Gap of a frustration-free condensate with 3 modes

N bosons with annihilators a, b, c have the Hamiltonian H/N, where H = 2B₁†B₁ + 2B₂†B₂ + 2B₃†B₃ + 2B₄†B₄ + B₅†B₅ + B₆†B₆ and
B₁ = a² − ac
B₂ = ab − bc
B₃ = ab − c²
B₄ = ac − bc
B₅ = b² − bc
B₆ = b² − c²
Bound the least nonzero level Δ as N → ∞.

All bounds are rounded outwards (lower ones down, upper ones up). The percentage width comes from the printed bounds.

H is a sum of positive terms hᵢⱼ, one for each pair of particles. On monomials in the creation operators it acts by differentiation, and is an integer matrix. Two particles: H = [[4,0,−2,0,0,0], [0,4,0,0,−2,−4], [−4,0,4,0,−2,0], [0,0,0,4,−1,−2], [0,−2,−2,−2,5,0], [0,−2,0,−2,0,6]] on a²,ab,ac,b²,bc,c². So a pair term has norm at most 9.366.

Upper bounds. A condensate φ on which every B vanishes has zero energy. Move one boson to an eigenvector of the weighted sum of ∇B∇Bᵀ/|φ|². That state is an eigenstate of H/N up to an error of order 1/√N, so each nonzero eigenvalue x is at least Δ. For example, by amplitudes a:b:c,
1:1:1 has [[8,0,−8], [0,9,−9], [−8,−9,17]]/3, x(3x² − 34x + 72) = 0, so Δ ≤ (17 − √73)/3 ≤ 2.8187.

Lower bounds. H² sums products of pair terms that coincide (≥ 0), share one particle (T) or are disjoint (R ≥ 0). If T + tR ≥ κH for n particles and some fixed t, averaging over the n-subsets of N particles gives T + tR(n − 3)/(N − 3) ≥ κH(N − 2)/(n − 2). For large N the left side is at most H², so Δ ≥ κ/(n − 2). For n = 3, κ is the least generalized eigenvalue away from the zero mode. On the class of connected states on which H acts:
a³,a²b,a²c,ab²,abc,ac²,b³,b²c,bc²,c³: H = [[12,0,−4,0,0,0,0,0,0,0], [0,12,0,0,−4,−4,0,0,0,0], [−12,0,12,0,−2,−4,0,0,0,0], [0,0,0,12,−1,−2,0,−4,−4,0], [0,−8,−4,−2,13,0,0,−4,−4,−12], [0,−4,−4,−2,0,14,0,0,−4,0], [0,0,0,0,0,0,12,−2,−2,0], [0,0,0,−4,−2,0,−6,14,−2,−6], [0,0,0,−4,−2,−4,−6,−2,16,0], [0,0,0,0,−2,0,0,−2,0,18]], T = [[120,0,−64,0,4,16,0,0,0,0], [0,112,24,4,−66,−64,0,8,32,48], [−192,24,136,8,−32,−72,0,8,16,24], [0,4,8,104,−4,−16,12,−56,−52,36], [24,−132,−64,−8,160,48,36,−44,−64,−228], [48,−64,−72,−16,24,144,24,12,−76,0], [0,0,0,4,6,8,102,−30,−32,12], [0,8,8,−56,−22,12,−90,156,−18,−108], [0,32,16,−52,−32,−76,−96,−18,194,0], [0,16,8,12,−38,0,12,−36,0,216]], κ = 1.216
So Δ ≥ 1.21.

Lower bounds on Δ as n grows. Knabe's version uses only the n-particle gap ε and the pair term's norm, and the other columns are κ/(n − 2):
n | largest matrix | gap ε of H ≥ | Knabe (ε − 9.366)/(n − 2) | t = 0 | t = 1 | t = 100 | seconds
3 | 10 | 4.813 | none | 1.21 | 1.21 | 1.21 | 0.02
4 | 15 | 7.793 | none | 1.67 | 2.03 | 2.795 | 0.02
5 | 21 | 10.67 | 0.434 | 1.90 | 2.30 | 2.807 | 0.02
7 | 36 | 16.36 | 1.3988 | 2.12 | 2.51 | 2.8131 | 0.03
10 | 66 | 24.85 | 1.9355 | 2.26 | 2.62 | 2.8155 | 0.04
15 | 136 | 38.96 | 2.27 | 2.36 | 2.69 | 2.8168 | 0.1
25 | 351 | 67.16 | 2.51 | 2.44 | 2.751 | 2.8176 | 0.7

So 2.8176 ≤ Δ ≤ 2.8187, a width of 0.039% of the upper bound. A worst state (uncertified) at n = 25, t = 100 has mean composition 34:34:32%, against 33:33:33% (100% in all before rounding) for the best condensate above.